Ground-state bootstrap of a loop of three Josephson junctions

Superconducting islands 1 and 2 and the ground, 0, are joined by the junctions 1–0, 1–2 (area 2, flux phase π) and 2–0. A junction of the default area, 1, has capacitance C and Josephson energy 1, in units of e²/2C. A further capacitance 0.5C joins each of 1–0 and 2–0. H = 4nᵀc⁻¹n + V, where c is the capacitance matrix in units of C, nⱼ = −i ∂/∂φⱼ counts Cooper pairs, with no cut-off, and
  V = −cos φ₁ − cos φ₂ + 2 cos(φ₁ − φ₂).
Bound the ground energy E₀ on both sides.

Bounds, including derived ones, are rounded outwards (lower ones down, upper ones up). Gaps and growth factors come from the printed numbers.

Here c = [3.5, −2; −2, 3.5], so the charging energy is (56n₁² + 64n₁n₂ + 56n₂²)/33. The ground state is invariant under (φ₁, φ₂) → (−φ₁, −φ₂) and (φ₁, φ₂) → (φ₂, φ₁). For an angle θ, write i[H, θ] = 2κm with [θ, m] = i, and V′ = i[m, V]. The stationarity of m sin tθ is the recursion 2κt⟨m cos tθ m⟩ = ⟨V′ sin tθ⟩ − ½κt³⟨cos tθ⟩. For instance, at t = 1:
  θ = φ₁: κ = 56/33, m = (7n₁ + 4n₂)/7, V′ = (7 sin φ₁ + 4 sin φ₂ − 6 sin(φ₁ − φ₂))/7
    ⟨m cos θ m⟩ = (231 − 392⟨cos φ₁⟩ − 198⟨cos φ₂⟩ − 231⟨cos 2φ₁⟩ − 132⟨cos(φ₁ + φ₂)⟩ + 132⟨cos(φ₁ − φ₂)⟩ + 198⟨cos(2φ₁ − φ₂)⟩)/1568
  θ = φ₁ − φ₂: κ = 16/11, m = 0.5n₁ − 0.5n₂, V′ = 0.5 sin φ₁ − 0.5 sin φ₂ − 2 sin(φ₁ − φ₂)
    ⟨m cos θ m⟩ = (−44 + 11⟨cos φ₁⟩ + 11⟨cos φ₂⟩ − 32⟨cos(φ₁ − φ₂)⟩ − 11⟨cos(2φ₁ − φ₂)⟩ − 11⟨cos(φ₁ − 2φ₂)⟩ + 44⟨cos(2φ₁ − 2φ₂)⟩)/128

For a real periodic F, H is the local energy ε = (H exp F)/exp F plus a positive form in the operators ∂ⱼ − ∂ⱼF. Take
  F = 0.3 cos φ₁ + 0.3 cos φ₂ − 0.7 cos(φ₁ − φ₂)
  ∂₁F = −0.3 sin φ₁ + 0.7 sin(φ₁ − φ₂)
  ∂₂F = −0.3 sin φ₂ − 0.7 sin(φ₁ − φ₂)
  ε = (−140 − 93 cos φ₁ − 93 cos φ₂ + 21 cos 2φ₁ + 24 cos(φ₁ + φ₂) + 246 cos(φ₁ − φ₂) + 21 cos 2φ₂ − 42 cos(2φ₁ − φ₂) − 42 cos(φ₁ − 2φ₂) + 98 cos(2φ₁ − 2φ₂))/275
A sum of squares proves ε ≥ −1.2, so E₀ ≥ −1.2. With more harmonics,
  F = 0.31 cos φ₁ + 0.31 cos φ₂ − 0.83 cos(φ₁ − φ₂) + 0.01 cos(2φ₁ − φ₂) + 0.01 cos(φ₁ − 2φ₂) − 0.03 cos(2φ₁ − 2φ₂)
  ε = (−55042 − 22060 cos φ₁ − 22060 cos φ₂ + 6789 cos 2φ₁ + 7672 cos(φ₁ + φ₂) + 50496 cos(φ₁ − φ₂) + 6789 cos 2φ₂ − 10522 cos(2φ₁ − φ₂) − 10522 cos(φ₁ − 2φ₂) + 620 cos(3φ₁ − φ₂) + 26810 cos(2φ₁ − 2φ₂) + 620 cos(φ₁ − 3φ₂) − 2610 cos(3φ₁ − 2φ₂) − 2610 cos(2φ₁ − 3φ₂) + 19 cos(4φ₁ − 2φ₂) + 5992 cos(3φ₁ − 3φ₂) + 19 cos(2φ₁ − 4φ₂) − 108 cos(4φ₁ − 3φ₂) − 108 cos(3φ₁ − 4φ₂) + 216 cos(4φ₁ − 4φ₂))/82500
Now ε ≥ −1.12, so E₀ ≥ −1.12.

At level L, an operator O combines products of up to L of V's exponentials, and of up to L − 1 with one nⱼ. Every state has ⟨O†O⟩ ≥ 0, and the ground state is stationary and has ⟨O†[H, O]⟩ ≥ 0 too. The least and greatest ⟨H⟩ that they allow bound E₀, by exactly checked semidefinite duals. The gap is from the lower bound to the best trial energy, relative to the energy gained from V, −E₀ ≈ 1.01.

L | operators | lower, from ⟨O†O⟩ alone | lower | upper | gap | seconds
1 | 9 | −1.226 | −1.125 | none | 0.11 | 0.1
2 | 33 | −1.025 | −1.01022 | −0.350 | 8.9×10⁻⁴ | 0.2
3 | 75 | −1.0116 | −1.0093218 | −0.558 | 1.7×10⁻⁶ | 1

Trial states give E₀ ≤ −0.276 (a product state) and E₀ ≤ −1.0093201 (all |nⱼ| ≤ 15). The bootstrap's upper bound can't pass about −0.70, the ground energy with n shifted by (0, 0.5), whose commutators are the same. With constraints left out at level 2:

restriction | lower | distance from the best trial energy grows by
only multiples of one term's angle | −1.0117 | ×2.6
⟨O†[H, O]⟩ ≥ 0 only at level 1, stationarity kept | −1.024 | ×16
no product of two exponentials | −1.031 | ×24
no new operator uses φ₁ or φ₂ | −1.029 | ×22
no new operator uses φ₁ − φ₂ | −1.048 | ×43

The constraints bound other means too. The last two columns are uncertified.

mean of | certified at level 2, with ⟨H⟩ ≤ the trial energy | an optimum of ⟨O†O⟩ ≥ 0 at level 1 | product state
cos φ₁ | [0.1035, 0.1125] | 0.18 | 0.25
cos(φ₁ − φ₂) | [−0.640, −0.617] | −0.63 | −0.037
n₁² | [0.285, 0.307] | 0.23 | 0.088
n₁n₂ | [−0.291, −0.267] | −0.21 | 0 within 10⁻⁴

O = −sin φ₁ + sin φ₂ − 0.8 sin(φ₁ − φ₂) has zero mean, ⟨O[H, O]⟩ ≤ 2.81 and ⟨O²⟩ ≥ 2.286, so E₁ − E₀ ≤ 1.230 (diagonalization gives 1.140). With a flux phase of 0 on junction 1–2 instead, level 2 and a trial state put E₀ in [−1.7346, −1.7299], lower by at least 0.720. With a flux phase of π/2 on junction 1–2 instead, level 2 and a trial state put E₀ in [−1.4470, −1.4439], lower by at least 0.434. Second-order perturbation theory gives −1.964, which is provably too low. The harmonic approximation min V + ½Σω, with min V ≈ −2.25 and ω ≈ 1.15, 2.34, gives −0.505, which is provably too high.